He⁺ in a spherical cavity with a Robin wall: Temple and Lehmann bounds

In atomic units, H = −½∇² − 2/r acts in the 3D continuum region r < 6, with ∂ψ/∂r = −½ψ at r = 6. Enclose E, the lowest level with ℓ = 2. Levels are counted within that sector.

Bounds, including intermediate ones, are rounded outwards (lower ones down, upper ones up). Gaps and percentages come from the printed numbers.

If E < ρ ≤ E₂, the second level, then (H − E)(H − ρ) ≥ 0. That gives Temple's E ≥ ⟨H⟩ − variance/(ρ − ⟨H⟩) whenever ⟨H⟩ < ρ. A polynomial with one node whose local energy Hψ/ψ is proved to exceed 0.184 shows that E₂ does too. Rounding down, take ρ = 0.18.

Put r = 6x and write the radial function as r² f(x). On 0 < x < 1,
  Hf = [−x f″ − 6f′ − 24f]/(72x).
The measure is x⁶ dx, and f needs f′(1) = −5f(1). The first three basis functions are
  f₁ = 6 − 5x,  Hf₁ = −(19/12)/x + 5/3
  f₂ = 7x − 6x²,  Hf₂ = −(7/12)/x − 7/6 + 2x
  f₃ = 8x² − 7x³,  Hf₃ = −14/9 − (1/3)x + (7/3)x²
i, j | ⟨fᵢ, fⱼ⟩ | ⟨fᵢ, Hfⱼ⟩ | ⟨Hfᵢ, Hfⱼ⟩
1, 1 | 53/126 | −11/168 | 281/15120
1, 2 | 13/36 | −7/144 | 43/2520
2, 2 | 157/495 | −1/30 | 37/2160
1, 3 | 52/165 | −1/27 | 11/672
2, 3 | 31/110 | −1/44 | 233/12960
3, 3 | 109/429 | −223/17820 | 547/26730

Alone, f₁ has ⟨H⟩ = −33/212 ≈ −0.155660 and variance 0.019952. Subtracting 0.019952/0.33566 ≈ 0.059441 gives E ≥ −0.2152.
The 2×2 secular equation 24048ε² − 2552ε − 1441 = 0 has roots −0.19741 and 0.30354 (rounded up), so E ≤ −0.19741. Lehmann's vector, which maximizes the Temple bound, is near
  f = 2f₁ − f₂ = 12 − 17x + 6x²,
  Hf = −(31/12)/x + 9/2 − 2x,
with ⟨H⟩ = −1397/7696 ≈ −0.18152 and variance 0.008857. Subtracting 0.008857/0.3615 ≈ 0.02450 gives E ≥ −0.2061.
The 3×3 secular equation ε³ − 1.14013ε² − 0.0546876ε + 0.0451230 ≈ 0 has roots −0.20463, 0.19114 and 1.1537 (rounded up), so E ≤ −0.20463. Lehmann's vector is near
  f = 8f₁ − 3f₂ − f₃ = 48 − 61x + 10x² + 7x³,
  Hf = −(131/12)/x + 331/18 − (17/3)x − (7/3)x²,
with ⟨H⟩ ≈ −0.1834 and variance 0.008217. Subtracting 0.008217/0.3634 ≈ 0.0226 gives E ≥ −0.2060.

More polynomials close the gap, which is given relative to Δ = E₂ − E ≈ 0.390:
functions | Ritz upper | Temple with Ritz's vector | Lehmann lower | gap/Δ | seconds
1 | −0.155 | −0.216 | −0.216 | 0.16 | 0.002
2 | −0.1974 | −0.2191 | −0.2060 | 0.022 | 0.002
3 | −0.2046 | −0.2092 | −0.2059 | 0.0033 | 0.003
4 | −0.20535 | −0.20581 | −0.20571 | 9.2e-4 | 0.004
6 | −0.20540008 | −0.20540097 | −0.20540080 | 1.8e-6 | 0.006
8 | −0.20540011622 | −0.20540011665 | −0.20540011654 | 8.2e-10 | 0.01

At ρ = 0.18, raising the lower bound from −0.2059 to −0.20540011654 closes 38% of the 3-function gap.

Local-energy bounds on the same level with ∂ψ/∂r = −σψ at r = 6:
σ | lower | upper
0 | −0.27989 | −0.27988
0.2 | −0.24046 | −0.24045
2 | −0.15439 | −0.15438
∞ (ψ = 0) | −0.12501 | −0.12499